Sharing out the kinetic energy in H₇⁶⁺ as a capped trigonal prism

Nuclei 1–3 (charge 1) are at height z = 0.6, 0.6 from the z axis, at azimuths 0°, 120° and 240°; nuclei 4–6 (charge 1) are at height z = −0.6, 0.6 from the z axis, at azimuths 0°, 120° and 240°; nucleus 7 (charge 1) is at (0,0,1.2). They are held fixed. An electron in ℝ³, at distances r₁, …, r₇ from them, has H = −½Δ − 1/r₁ − … − 1/r₇ in atomic units. How well do fragments of fewer than 7 nuclei bound its ground energy E from below?

Bounds are rounded outwards (lower ones down, upper ones up). Gaps, and the percentages of them closed, come from the printed bounds.

The point group C₃v makes the sites within {1–3} and {4–6} equivalent. The distances are
site | to 1 | to 2 | to 3 | to 4 | to 5 | to 6 | to 7
1 | 0 | 1.04 | 1.04 | 1.2 | 1.59 | 1.59 | 0.849
4 | 1.2 | 1.59 | 1.59 | 0 | 1.04 | 1.04 | 1.90
7 | 0.849 | 0.849 | 0.849 | 1.90 | 1.90 | 1.90 | 0

If H is an average of Hamiltonians with charges on fewer sites, E is at least the average of their ground energies, since H's ground state is a trial state for each of these fragments. If each fragment's weight is shared among its images under C₃v, it's enough to match the total charges 3 on {1–3}, 3 on {4–6} and 1 on {7}. Single atoms do best with charge 7 each and the weights 3/7, 3/7 and 1/7, which gives E ≥ −24.5. For more sites, a search with linear programs picks weights, and charges in steps of 0.5. Beyond pairs it skips some sets of sites, favouring the most spread out. Pairs are certified in spheroidal coordinates, larger fragments by Birman–Schwinger.

With nearest-neighbour pairs:
−½Δ − 4.5/r₁ − 1.5/r₇ (sites 0.849 apart) ≥ −11.92, weight 2/3
−½Δ − 4.5/r₄ − 4.5/r₅ (sites 1.04 apart) ≥ −15.07, weight 1/3
The charges add up: (2/3)(4.5) = 3 on {1–3}; (1/3)(9) = 3 on {4–6}; (2/3)(1.5) = 1 on {7}. So E ≥ −(2/3)(11.92) − (1/3)(15.07) ≥ −12.97.

With all pairs:
−½Δ − 3.5/r₁ − 3.5/r₂ (sites 1.04 apart) ≥ −10.19, weight 1/7
−½Δ − 3.5/r₁ − 3.5/r₅ (sites 1.59 apart) ≥ −8.54, weight 4/7
−½Δ − 3.5/r₄ − 3.5/r₇ (sites 1.90 apart) ≥ −8.07, weight 2/7
The charges add up: (1/7)(7) + (4/7)(3.5) = 3 on {1–3}; (4/7)(3.5) + (2/7)(3.5) = 3 on {4–6}; (2/7)(3.5) = 1 on {7}. So E ≥ −(1/7)(10.19) − (4/7)(8.54) − (2/7)(8.07) ≥ −8.65.

With triples:
−½Δ − 2/r₁ − 2/r₂ − 2.5/r₆ (sites 1.04, 1.59, 1.59 apart) ≥ −6.21, weight 4/31
−½Δ − 2.5/r₁ − 2.5/r₂ − 3/r₆ ≥ −8.26, weight 13/31
−½Δ − 1.5/r₁ − 2.5/r₅ − 2/r₇ (sites 1.59, 0.849, 1.90 apart) ≥ −5.53, weight 8/31
−½Δ − 2/r₄ − 2/r₅ − 2.5/r₇ (sites 1.04, 1.90, 1.90 apart) ≥ −5.78, weight 6/31
The charges add up: (4/31)(4) + (13/31)(5) + (8/31)(1.5) = 3 on {1–3}; (4/31)(2.5) + (13/31)(3) + (8/31)(2.5) + (6/31)(4) = 3 on {4–6}; (8/31)(2) + (6/31)(2.5) = 1 on {7}. So E ≥ −(4/31)(6.21) − (13/31)(8.26) − (8/31)(5.53) − (6/31)(5.78) ≥ −6.82.

With quadruples:
−½Δ − 1/r₁ − 1.5/r₂ − 1.5/r₃ − 2/r₄ (sites 1.04, 1.04, 1.2, 1.04, 1.59, 1.59 apart) ≥ −5.46, weight 1/7
−½Δ − 1.5/r₁ − 2/r₂ − 2/r₃ − 2.5/r₄ ≥ −7.97, weight 2/7
−½Δ − 1.5/r₁ − 1.5/r₅ − 1.5/r₆ − 1.5/r₇ (sites 1.59, 1.59, 0.849, 1.04, 1.90, 1.90 apart) ≥ −5.03, weight 2/7
−½Δ − 1.5/r₁ − 2/r₅ − 2/r₆ − 2/r₇ ≥ −6.66, weight 2/7
The charges add up: (1/7)(4) + (2/7)(5.5) + (2/7)(1.5) + (2/7)(1.5) = 3 on {1–3}; (1/7)(2) + (2/7)(2.5) + (2/7)(3) + (2/7)(4) = 3 on {4–6}; (2/7)(1.5) + (2/7)(2) = 1 on {7}. So E ≥ −(1/7)(5.46) − (2/7)(7.97) − (2/7)(5.03) − (2/7)(6.66) ≥ −6.40.

All 7 nuclei together, with 13 Sturmian shells each, give −6.0301 ≤ E ≤ −6.0272 in 2.5 s. Gaps are measured from −6.0272.
fragments | site sets tried | lower | gap/(−E) | previous gap closed | added time
atoms | 3 | −24.5 | 306% | – | –
nearest-neighbour pairs | 2 | −12.97 | 115% | 62% | 0.4 s
all pairs | 6 | −8.65 | 44% | 62% | 0.4 s
triples | 8 | −6.82 | 13% | 70% | 13 s
quadruples | 6 | −6.40 | 6.2% | 53% | 17 s

By weight, the chosen pairs are 1.60 apart, against 1.32 over all 21 pairs. Searching again without one pair and its equivalents takes −8.65 to −9.51 for {4,7}, −9.22 for {1,5} and −8.86 for {1,2}. The pair bound lets each fragment choose its own state, with these uncertified moments:
state | ⟨−½Δ⟩ | ⟨1/r⟩ at 1–3 | ⟨1/r⟩ at 4–6 | ⟨1/r⟩ at 7
{1,2}, charges 3.5, 3.5 | 5.45 | 2.23 | – | –
{1,5}, charges 3.5, 3.5 | 5.52 | 2.01 | 2.01 | –
{4,7}, charges 3.5, 3.5 | 5.76 | – | 1.97 | 1.97
all 7 | 1.5 | 1.25 | 0.884 | 1.16
On average they pay 5.58 of kinetic energy for 14.2 of attraction, where the real state pays 1.5 for 7.5.

The nuclei repel by at least 17.16, so the −12.97 from nearest-neighbour pairs, unlike the atoms' bound, puts this geometry above −0.5, the energy of hydrogen and 6 distant bare nuclei.